Contact forces on a line: energy bounds for AAB, ABB and AABB with masses 2 : 1

Particles on a continuous line, at zero total momentum, have H = Σpᵢ²/2mᵢ − Σgᵢⱼ δ(xᵢ − xⱼ), with ħ = 1, masses m_A = 2 and m_B = 1, and couplings g_AA = 0, g_AB = 2 and g_BB = 3. Like particles are bosons. Bound the bottom E of the spectrum of AAB, ABB and AABB, and test its stability.

Bounds given as decimals are rounded outwards (lower ones down, upper ones up), and decimal values of ε down. Percentages come from the printed numbers.

Pairs. If the kinetic energy is shared out as Σaᵢⱼpᵢⱼ², with pᵢⱼ conjugate to xᵢ − xⱼ, each attractive pair contributes at least −g²/4a. With μ the reduced mass, the naive a = 1/[2μ(N − 1)], for N particles, drops the pairs' overall motion, and Hall and Post's a = (mᵢ + mⱼ)/(2μΣm) does not. Their optimized version also mixes spectators' momenta into each pᵢⱼ (particles are numbered alphabetically). Percentages are gaps to the best upper bound, relative to its size.
For AAB, the attractive pairs AB get a = 3/8 and E ≥ 2 × (−8/3) = −16/3 (85%), or a = 9/20 and E ≥ 2 × (−20/9) = −40/9 (54%). With p₁₃ = (p₁ − p₃)/2 − (2/17)p₂, the shares can be a = 0.6541, rounded down, and E ≥ −3.058 (5.9%).
For ABB, the attractive pairs AB and BB get a = (3/8, 1/2) and E ≥ 2 × (−8/3) − 9/2 = −59/6 (50%), or a = (9/16, 1/2) and E ≥ 2 × (−16/9) − 9/2 = −145/18 (23%). With p₁₂ = (p₁ − p₂)/2 + (1/26)p₃ and p₂₃ = (p₂ − p₃)/2, the shares can be a = (0.46814, 0.72853), rounded down, and E ≥ −7.361 (13%).
For AABB, the attractive pairs AB and BB get a = (1/4, 1/3) and E ≥ 4 × (−4) − 27/4 = −91/4 (98%), or a = (3/8, 1/3) and E ≥ 4 × (−8/3) − 27/4 = −209/12 (52%). With p₁₃ = (p₁ − p₃)/2 − (2/39)p₂ − (1/156)p₄ and p₃₄ = (p₃ − p₄)/2, the shares can be a = (0.4110, 0.5994), rounded down, and E ≥ −13.49 (18%).

Orderings. Cut space into the orderings of the particles, and split each contact's g into shares y and y′ for the two orderings that meet there. In one ordering, give the particles numbers u that step up by y from left to right. Completing the squares |∂ᵢΨ + 2mᵢuᵢΨ|², with Σmu shifted to 0, absorbs those shares and leaves the energy ε = −2[Σmu² − (Σmu)²/Σm], so E ≥ min ε. One choice is y = g/2. Another is Barta's, 2mᵢuᵢ = −∂ᵢ ln ψ for ψ = exp(−Σκᵢⱼ|xᵢ − xⱼ|) with κ = μg, and then ε is ψ's local energy. Mirror images are counted together.
For AAB, κ = 0 (AA) and 4/3 (AB).
ordering | ε for y = g/2 | 2mu from ψ | its ε
AAB | −8/5 | −4/3, −4/3, 8/3 | −40/9
ABA | −8 | −4/3, 0, 4/3 | −8/9
Halving is limited by ABA, where u = (0, 1, 2) and E ≥ −2[9 − 5²/5] = −8 (177%). Barta's choice is limited by AAB, and gives E ≥ −40/9 (54%).
For ABB, κ = 4/3 (AB) and 3/2 (BB).
ordering | ε for y = g/2 | 2mu from ψ | its ε
ABB | −67/8 | −8/3, −1/6, 17/6 | −209/36
BAB | −4 | −17/6, 0, 17/6 | −289/36
Halving is limited by ABB, where u = (0, 1, 5/2) and E ≥ −2[29/4 − (7/2)²/4] = −67/8 (28%). Barta's choice is limited by BAB, and gives E ≥ −289/36 (23%).
For AABB, κ = 0 (AA), 4/3 (AB) and 3/2 (BB).
ordering | ε for y = g/2 | 2mu from ψ | its ε
AABB | −125/12 | −8/3, −8/3, 7/6, 25/6 | −155/12
ABAB | −44/3 | −8/3, −3/2, 0, 25/6 | −139/12
ABBA | −107/4 | −8/3, −3/2, 3/2, 8/3 | −209/36
BAAB | −4 | −25/6, 0, 0, 25/6 | −625/36
Halving is limited by ABBA, where u = (0, 1, 5/2, 7/2) and E ≥ −2[127/4 − (21/2)²/6] = −107/4 (133%). Barta's choice is limited by BAAB, and gives E ≥ −625/36 (51%).

Best shares. Maximizing min ε, with y + y′ ≥ g at each contact, is a convex problem, whose solution is rounded here. The last column compares its multipliers with the orderings' probabilities in the best one-term trial state, each rounded so that they add up to 1. For AAB:
ordering | y | ε | probability
AAB | 0, 1.38 | −3.048 | 0.691 / 0.586
ABA | 0.62, 0.62 | −3.076 | 0.309 / 0.414
So E ≥ −3.076, and with six decimals in y, E ≥ −3.056 (5.8%, 0.05 s).
For ABB:
ordering | y | ε | probability
ABB | 0.72, 1.5 | −6.572 | 0.636 / 0.667
BAB | 1.28, 1.28 | −6.554 | 0.364 / 0.333
So E ≥ −6.572, and with six decimals in y, E ≥ −6.566 (0.40%, 0.01 s).
For AABB:
ordering | y | ε | probability
AABB | 0, 1.13, 1.5 | −11.68 | 0.329 / 0.305
ABAB | 0.29, 0.87, 1.66 | −11.63 | 0.340 / 0.345
ABBA | 0.34, 1.5, 0.34 | −11.76 | 0.150 / 0.204
BAAB | 1.71, 0, 1.71 | −11.70 | 0.181 / 0.146
So E ≥ −11.76, and with six decimals in y, E ≥ −11.68 (1.8%, 0.02 s).

Upper bounds. The state exp(−Σ c × gap between neighbours) is continuous if each rate c depends only on the two groups that the gap separates, and an ordering then has weight Π1/c, as does its mirror image.
For AAB, ψ has c = 4/3 (A|AB) and 8/3 (B|AA), and the weighted mean of its ε gives E ≤ −8/3. Rates (1.7, 2.4) give −2.846, and a sum of six such terms gives −2.888 (0.3 s).
For ABB, ψ has c = 8/3 (A|BB) and 17/6 (B|AB), and the weighted mean of its ε gives E ≤ −391/60. Rates (2.8, 2.8) give −6.533, and a sum of six such terms gives −6.540 (0.3 s).
For AABB, ψ has c = 8/3 (A|ABB), 25/6 (B|AAB), 16/3 (AA|BB) and 25/6 (AB|AB), and the weighted mean of its ε gives E ≤ −11.02. Rates (3.3, 3.9, 5.2, 4.6) give −11.37, and a sum of six such terms gives −11.47 (1.4 s).

Result. The same method bounds the fragments, whose energies are the break-up thresholds. For AAB, −3.056 ≤ E ≤ −2.888. The thresholds obey E(AB) ≥ −4/3 and E(AA) ≥ 0, so AAB is stable by at least 1.5. For ABB, −6.566 ≤ E ≤ −6.540. The thresholds obey E(BB) ≥ −9/4 and E(AB) ≥ −4/3, so ABB is stable by at least 4.2. For AABB, −11.68 ≤ E ≤ −11.47. The thresholds obey E(ABB) ≥ −6.57, E(AAB) ≥ −3.06, E(AB) + E(AB) ≥ −2.67 and E(BB) + E(AA) ≥ −2.25, so AABB is stable by at least 4.9.